Testing the pair occupations of four fermion modes

Let pᵢ = ⟨nᵢ⟩ and pᵢⱼ = ⟨nᵢnⱼ⟩, in percent. Does any state, with any mixture of particle numbers, have these values?
  (a) p₁ = 75, p₂ = 45, p₃ = 30, p₄ = 55, p₁₂ = 25, p₁₃ = 25, p₁₄ = 40, p₂₃ = 0, p₂₄ = 20, p₃₄ = 5
  (b) p₁ = 85, p₂ = 60, p₃ = 70, p₄ = 40, p₁₂ = 55, p₁₃ = 65, p₁₄ = 40, p₂₃ = 60, p₂₄ = 20, p₃₄ = 20
  (c) p₁ = 20, p₂ = 50, p₃ = 50, p₄ = 65, p₁₂ = 5, p₁₃ = 0, p₁₄ = 5, p₂₃ = 25, p₂₄ = 50, p₃₄ = 40
  (d) p₁ = 55, p₂ = 65, p₃ = 60, p₄ = 35, p₁₂ = 25, p₁₃ = 20, p₁₄ = 5, p₂₃ = 45, p₂₄ = 35, p₃₄ = 35

(a) A two-body density matrix must obey the N-representability conditions D, G and Q. Their diagonal parts say that a pair's four outcomes have nonnegative probabilities, pᵢⱼ, pᵢ − pᵢⱼ, pⱼ − pᵢⱼ and 100 − pᵢ − pⱼ + pᵢⱼ:
modes | both | first only | second only | neither
1 2 | 25 | 50 | 20 | 5
1 3 | 25 | 50 | 5 | 20
1 4 | 40 | 35 | 15 | 10
2 3 | 0 | 45 | 30 | 25
2 4 | 20 | 25 | 35 | 20
3 4 | 5 | 25 | 50 | 20
For three modes, the unknown ⟨nᵢnⱼnₖ⟩ cancels between opposite outcomes. All three agree with probability 100 − pᵢ − pⱼ − pₖ + pᵢⱼ + pᵢₖ + pⱼₖ (the T1 condition), and i alone differs with pᵢ − pᵢⱼ − pᵢₖ + pⱼₖ (T2):
modes | agree | each alone differs
1 2 3 | 0 | 25, 45, 30
1 2 4 | 10 | 30, 40, 20
1 3 4 | 10 | 15, 40, 35
2 3 4 | −5 | 30, 45, 30

The negative entry for modes 2, 3 and 4 rules them out. In another form, X = n₂ + n₃ + n₄ − 1 is a whole number, so X(X − 1)/2 ≥ 0. As n² = n, its mean in percent would be
  100 − p₂ − p₃ − p₄ + p₂₃ + p₂₄ + p₃₄ = 100 − 45 − 30 − 55 + 20 + 5 = −5,
so no state has these values.

(b) For pairs:
modes | both | first only | second only | neither
1 2 | 55 | 30 | 5 | 10
1 3 | 65 | 20 | 5 | 10
1 4 | 40 | 45 | 0 | 15
2 3 | 60 | 0 | 10 | 30
2 4 | 20 | 40 | 20 | 20
3 4 | 20 | 50 | 20 | 10
For triples:
modes | agree | each alone differs
1 2 3 | 65 | 25, 10, 0
1 2 4 | 30 | 10, 25, 35
1 3 4 | 30 | 0, 25, 45
2 3 4 | 30 | 0, 10, 60

All pass, and a mixture of occupations has these values: 10% 0000, 5% 0110, 20% 1001, 10% 1010, 35% 1110, 20% 1111.

(c) For pairs:
modes | both | first only | second only | neither
1 2 | 5 | 15 | 45 | 35
1 3 | 0 | 20 | 50 | 30
1 4 | 5 | 15 | 60 | 20
2 3 | 25 | 25 | 25 | 25
2 4 | 50 | 0 | 15 | 35
3 4 | 40 | 10 | 25 | 25
For triples:
modes | agree | each alone differs
1 2 3 | 10 | 40, 20, 30
1 2 4 | 25 | 60, 0, 15
1 3 4 | 10 | 55, 15, 20
2 3 4 | 50 | 15, 35, 0

All pass, and a mixture of occupations has these values: 10% 0000, 10% 0010, 15% 0011, 20% 0101, 25% 0111, 15% 1000, 5% 1101.

(d) For pairs:
modes | both | first only | second only | neither
1 2 | 25 | 30 | 40 | 5
1 3 | 20 | 35 | 40 | 5
1 4 | 5 | 50 | 30 | 15
2 3 | 45 | 20 | 15 | 20
2 4 | 35 | 30 | 0 | 35
3 4 | 35 | 25 | 0 | 40
For triples:
modes | agree | each alone differs
1 2 3 | 10 | 55, 15, 20
1 2 4 | 10 | 60, 10, 20
1 3 4 | 10 | 65, 10, 15
2 3 4 | 55 | 20, 15, 10

All pass, and a mixture of occupations has these values: 5% 0000, 10% 0110, 30% 0111, 15% 1000, 15% 1010, 20% 1100, 5% 1111.